Sum-rule bounds on the Van Vleck susceptibility of disulfane

Disulfane, HSSH, is a chain H–S–S–H with dihedral angle τ (0° is cis), with its middle bond along z. It has S–H = 1.36 Å, S–S = 2.10 Å, ∠HSS = 98° and τ = 90°. Ĥ is the Coulomb Hamiltonian of 8 electrons (26 more are frozen) in 8 orbitals: 7b² 8a² 8b² 9a² of Hartree–Fock (RHF) in aug-cc-pVDZ, and the 4 virtual combinations spanning their coupled response to a magnetic field along z. Its rounded integrals define a finite-basis problem, not the continuum one. Energies are in Eh, with totals counted from E(RHF) = −796.230 Eh. The Fock levels are 7b −0.549 (76% on S), 8a −0.477 (100% on S), 8b −0.387 (95% on S), 9a −0.384 (96% on S), v₁ 0.190, v₂ 0.208, v₃ 0.423 and v₄ 0.455. Percentages are uncertified weights of orbitals on sets of like atoms and, below, of vectors in excitations i → a of the RHF determinant (only the largest are listed).

ψ is the lowest of 900 ¹A states (in C₂). An excited state n, at ω above it, has strength s = |⟨n|L_z|ψ⟩|², with the electrons' angular momentum taken about the centre of nuclear charge. Bound ξ_zz = ½Σs/ω in atomic units, from the sums m_k = Σsωᵏ, which are expectation values in ψ, and a sharp floor under ω. Bounds are rounded outwards. Widths are taken from the printed bounds; other table entries, intermediate steps and diagnostics use unrounded values.

L_z takes ψ into 864 excited ¹B states, as 39% 7b → v₃, 22% 8b → v₂ and 14% 9a → v₁. The lowest (57% 9a → v₁) has ω ≥ Δ = 0.285. Both ψ and Δ come from an untimed diagonalization, and are then verified. The sums are m₀ = 1.26955, m₁ = 0.673004, m₂ = 0.410293 and m₃ = 0.275571. Putting every ω at Δ gives Unsöld's ξ_zz ≤ ½m₀/Δ = 0.63477/0.285 ≈ 2.23. The mean is a₁ = m₁/m₀ = 0.53011, so by convexity ξ_zz ≥ 0.63477/0.53011 ≈ 1.19. With the variance b₁² = m₂/m₀ − a₁² ≈ 0.04216, the worst case is a 2×2 matrix with elements a₁, b₁ and a* that has one level at Δ. That needs a* = 0.285 + 0.04216/(0.53011 − 0.285) ≈ 0.4570, so ξ_zz ≤ 0.63477/(0.53011 − 0.04216/0.4570) ≈ 1.45. From m₃ the true element is a₂ ≈ 0.5548, and 0.63477/(0.53011 − 0.04216/0.5548) ≈ 1.397 is a lower bound again. In general the sums through m_2k fix k Lanczos steps, and ξ_zz = ½m₀/(a₁ − b₁²/(a₂ − b₂²/…)). As the derivatives of 1/ω alternate in sign, this is too low when cut off after a_k (Gauss), and too high when closed by the a* that puts a pole at Δ (Radau):
k | a_k | b_k | a* | ξ_zz ≥ | ≤ | width/middle
1 | 0.5301 | 0.2053 | 0.4570 | 1.19 | 1.45 | 20%
2 | 0.5548 | 0.2407 | 0.8777 | 1.397 | 1.431 | 2.4%
3 | 1.120 | 0.4180 | 1.006 | 1.4223 | 1.4275 | 0.36%
4 | 1.351 | 0.5701 | 1.228 | 1.4259 | 1.4271 | 0.084%
5 | 1.675 | 0.6202 | 1.146 | 1.42667 | 1.42691 | 0.017%

The 5 steps take 3 ms. At k = 2, Gauss puts the rounded strengths 0.673 at 0.337 and 0.597 at 0.748, and Radau 0.477 at 0.285, 0.735 at 0.650 and 0.058 at 1.027. The uncertified spectrum's main lines are 0.457 at 0.286 (57% 9a → v₁), 0.181 at 0.578 (74% 8b → v₃) and 0.204 at 0.755 (53% 7b → v₃). Radau's pole at Δ gives 59% of its bound, and the real level 56% of ξ_zz. The upper side has 10% of the unrounded slack.

For comparison, coupled Hartree–Fock with all electrons and all of aug-cc-pVDZ gives ξ_zz = 2.20 (uncertified).